Lowest level of a polyomino of 16 squares with free and hard walls

· · · · A ·
· B C D E F
G H I J K ·
L · M N O P

In the union of these 16 unit squares, a particle has the energy ∫|∇ψ|² + ∮αψ², so that ∂ψ/∂n + αψ = 0 on the boundary. Here α = ∞ (hard, ψ = 0) along the left of B and the left of A; and α = 0 (free, or Neumann) on every other wall. Bound the lowest eigenvalue λ, in the continuum. Then bound the probabilities of some well-occupied squares.

Bounds, including those on probabilities, are rounded outwards (lower ones down, upper ones up). Gaps and the probabilities' ranges come from the printed bounds.

Along a straight run of squares, the energy per unit probability is at least the lowest level of an interval with the same length and end coefficients.

direction | runs | length | α at the ends | level ≥
along x | A | 1 | 0, ∞ | 2.467
along x | BCDEF | 5 | 0, ∞ | 0.098
along x | GHIJK | 5 | 0, 0 | 0
along x | L | 1 | 0, 0 | 0
along x | MNOP | 4 | 0, 0 | 0
along y | AEKO | 4 | 0, 0 | 0
along y | BH, GL | 2 | 0, 0 | 0
along y | CIM, DJN | 3 | 0, 0 | 0
along y | F, P | 1 | 0, 0 | 0

No square's two runs are cheaper than G's, so slicing gives only λ ≥ 0.

From above, try a piecewise bilinear ψ with these corner values:

 ·  ·  ·  ·  0  1  ·
 ·  0  5  7  0  5  8
 3  0  6  8  9  8  7
 3  4  8 11 13 15 18
 4  4 11 12 15 17 18

Summed over A to P, ∫|∇ψ|² = (94 + 184 + 30 + 268 + 276 + 28 + 46 + 208 + 76 + 88 + 192 + 4 + 52 + 52 + 48 + 34)/6 = 280 and ∫ψ² = (124 + 364 + 1536 + 1414 + 1218 + 1774 + 244 + 832 + 2488 + 3826 + 4650 + 508 + 3994 + 5878 + 8124 + 10420)/36 = 2633/2. So λ ≤ 560/2633 ≤ 0.2127.

Hersch's method gives each shared edge its own number p, and adds p∫ψ² over that edge to the energy on one side and −p∫ψ² on the other, which changes nothing in total. Each square then separates into intervals with these Robin coefficients at their ends (α at walls), and λ is at least the lowest square's level. The table gives each interval's two coefficients and its ground state, with rounded constants and coordinates measured within the square, and adds up the exact levels, each rounded down.

square | x ends: ground state | y ends: ground state | level ≥
A | (∞, 0): sin(πx/2) | (−1.4, 0): cosh(1.54(1−y)) | 2.467 − 2.360 = 0.107
B | (∞, −0.49): sin(1.18x) | (−0.91, 0): cosh(1.12(1−y)) | 1.382 − 1.265 = 0.117
C | (0.49, −0.1): cos(0.549x − 0.73) | (−0.17, 0): cosh(0.424(1−y)) | 0.301 − 0.181 = 0.120
D | (0.1, 0.27): cos(0.594x − 0.17) | (−0.22, 0): cosh(0.487(1−y)) | 0.352 − 0.238 = 0.114
E | (−0.27, −0.11): cosh(0.632(1−x) − 0.18) | (−0.29, 1.4): sin(0.713(1−y) + 0.47) | −0.400 + 0.508 = 0.108
F | (0.11, 0): cos(0.326(1−x)) | (0, 0): 1 | 0.106
G | (0, 0.25): cos(0.480x) | (−0.11, 0): cosh(0.338(1−y)) | 0.230 − 0.115 = 0.115
H | (−0.25, −0.3): cosh(0.760x − 0.34) | (0, 0.91): cos(0.831y) | −0.577 + 0.690 = 0.113
I | (0.3, −0.09): cos(0.413x − 0.63) | (−0.2, 0.17): cosh(0.254(1−y) + 0.81) | 0.170 − 0.065 = 0.105
J | (0.09, −0.05): cos(0.187x − 0.45) | (−0.12, 0.22): cos(0.267y + 0.42) | 0.035 + 0.071 = 0.106
K | (0.05, 0): cos(0.222(1−x)) | (−0.17, 0.29): cos(0.261y + 0.58) | 0.049 + 0.067 = 0.116
L | (0, 0): 1 | (0, 0.11): cos(0.326y) | 0.106
M | (0, −0.07): cosh(0.268x) | (0, 0.2): cos(0.433y) | −0.072 + 0.187 = 0.115
N | (0.07, −0.07): exp(0.07x) | (0, 0.12): cos(0.340y) | −0.005 + 0.115 = 0.110
O | (0.07, −0.11): cosh(0.220x + 0.33) | (0, 0.17): cos(0.401y) | −0.049 + 0.160 = 0.111
P | (0.11, 0): cos(0.326(1−x)) | (0, 0): 1 | 0.106

Hence λ ≥ 0.105, set by I. Subdividing tightens this. Each row below uses the optimal p on its grid for the lower bound, and Rayleigh–Ritz with piecewise biquadratic functions for the upper one. Graded parts grow as 1:3:5:… from both ends.

parts per side | numbers p | functions | lower | upper | gap/upper | time
1 | 20 | 83 | 0.111 | 0.178 | 38% | 10 ms
2 equal | 104 | 295 | 0.126 | 0.170 | 26% | 20 ms
4 graded | 464 | 1103 | 0.141 | 0.162 | 13% | 60 ms
8 graded | 1952 | 4255 | 0.1497 | 0.1579 | 5.2% | 0.2 s
16 graded | 8000 | 16703 | 0.1532 | 0.1566 | 2.2% | 0.7 s

Add a potential ±v where the ground state has probability P. As a trial state it gives λ(±v) ≤ λ ± vP, so with λ ≤ 0.1566, Hersch's lower bounds on λ(+v) and λ(−v) confine P.

place | v | λ(+v) ≥ | λ(−v) ≥ | proved range of P | best trial state
P | 0.2 | 0.1801 | 0.1100 | 11.7% to 23.3% | 17.5%
O | 0.2 | 0.1774 | 0.1229 | 10.4% to 16.9% | 13.9%
N | 0.5 | 0.2003 | 0.0890 | 8.7% to 13.6% | 11.2%
K | 0.5 | 0.1922 | 0.1011 | 7.1% to 11.1% | 9.1%